Three-photon Rabi model with a Kerr term: bounds on ⟨σz⟩

A doublet (σz = ±1, σ₊ = σ₋† = |↑⟩⟨↓|) couples to an untruncated oscillator a. In units of a's quantum,
H = a†a + 0.5σz + 0.05a†²a² + 0.02(a³ + a†³)(σ₊ + σ₋).
Enclose ⟨σz⟩ in the lowest of the states that H connects to |0,↓⟩ (no quanta).

Bounds are rounded outwards (lower ones down, upper ones up), and pivots are rounded down. Widths come from the printed numbers.

a³σ₊ annihilates |0,↓⟩, and a†³σ₊ and a†³σ₋ alternately generate |0,↓⟩, |3,↑⟩, |6,↓⟩, |9,↑⟩, |12,↓⟩, …. In this chain d(n) = ⟨n|H|n⟩ and β(n) = ⟨n−1|H|n⟩², counting sites from 0.
|6j,↓⟩: d(2j) = 6j − 0.5 + 0.05(6j)(6j−1) = 1.8j² + 5.7j − 0.5, β(2j) = 0.0004(6j)(6j−1)(6j−2).
|6j+3,↑⟩: d(2j+1) = (6j+3) + 0.5 + 0.05(6j+3)(6j+2) = 1.8j² + 7.5j + 3.8, β(2j+1) = 0.0004(6j+3)(6j+2)(6j+1).
Thus d = −0.5, 3.8, 7, 13.1, 18.1, 26, 32.8, 42.5, … and β = 0, 0.0024, 0.048, 0.2016, 0.528, 1.092, 1.9584, 3.192, ….

The lowest state is a trial state for H + εσz, whose lowest level therefore obeys E(ε) ≤ E(0) + ε⟨σz⟩. So E(0) is needed from above, and E(±ε) from below. The state ψ = (100, −1) has Σψ² = 10001 and Σdψ² = −5000 + 3.8 = −4996.2, and the links subtract 2(100√0.0024) ≥ 9.7, so ⟨H⟩ ≤ (−4996.2 − 9.7)/10001 ≤ −0.5005. Its own value of σz, (−10000 + 1)/10001 ≈ −1.00, is no bound.

For ε = 0.05, d(2j) = 1.8j² + 5.7j − 0.55 and d(2j+1) = 1.8j² + 7.5j + 3.85. For any weight q > 0, a link can lower the energy by at most qψ(n)² + (β/q)ψ(n−1)², by a completed square. So H ≥ diag R, with R(n) = d(n) − q(n) − β(n+1)/q(n+1) and q(0) = 0. The weights q(2j) = 0.05(6j)(6j−1) and q(2j+1) = 0.05(6j+3)(6j+2) give
R(2j) = 1.8j² + 5.7j − 0.55 − 0.05(6j)(6j−1) − 0.008(6j+1) = 5.952j − 0.558,
R(2j+1) = 1.8j² + 7.5j + 3.85 − 0.05(6j+3)(6j+2) − 0.008(6j+4) = 5.952j + 3.518.
Beyond site 3, R(n) ≥ R(4) = 11.346 ≥ x = −0.5507, so there the pivots of H − x, eliminated inwards by p(n) = d(n) − x − β(n+1)/p(n+1), are at least q(n). From q(4) = 6.6, rounding down:
p(3): 13.7007 − 0.528/6.6 → 13.6207
p(2): 7.5007 − 0.2016/13.6207 → 7.4858
p(1): 4.4007 − 0.048/7.4858 → 4.3942
p(0): 0.0007 − 0.0024/4.3942 → 0.0001
All are positive, so E(0.05) ≥ −0.5507.

For ε = −0.05, d(2j) = 1.8j² + 5.7j − 0.45 and d(2j+1) = 1.8j² + 7.5j + 3.75. The same q gives R(2j) = 5.952j − 0.458 and R(2j+1) = 5.952j + 3.418. Beyond site 3, R(n) ≥ R(4) = 11.446 ≥ x = −0.4507, and from q(4) = 6.6:
p(3): 13.5007 − 0.528/6.6 → 13.4207
p(2): 7.5007 − 0.2016/13.4207 → 7.4856
p(1): 4.2007 − 0.048/7.4856 → 4.1942
p(0): 0.0007 − 0.0024/4.1942 → 0.0001
So E(−0.05) ≥ −0.4507.

Hence ⟨σz⟩ ≥ (−0.5507 + 0.5005)/0.05 = −1.004 (which is trivial) and ⟨σz⟩ ≤ (−0.5005 + 0.4507)/0.05 = −0.996. With more digits in the energies:
last site kept | ε | lower | upper | width/range of σz
1 | ±0.1 | −0.99980 | −0.99968 | 6.0e-5
1 | ±0.01 | −1.00016 | −0.99931 | 4.3e-4
1 | ±0.001 | −1.0040 | −0.9955 | 0.0043
3 | ±0.1 | −0.999752 | −0.999727 | 1.3e-5
3 | ±0.01 | −0.9997410 | −0.9997385 | 1.3e-6
3 | ±0.001 | −0.99973990 | −0.99973950 | 2.0e-7
5 | ±0.1 | −0.999752 | −0.999727 | 1.3e-5
5 | ±0.01 | −0.9997410 | −0.9997385 | 1.3e-6
5 | ±0.001 | −0.99973990 | −0.99973950 | 2.0e-7

The curvature −E″(0) ≈ 2.4e-4 adds about 2.4e-4|ε| to the width at small ε, while errors in the energies are divided by |ε|. From the row with last site 5 and ε = ±0.001, −0.99973990 ≤ ⟨σz⟩ ≤ −0.99973950.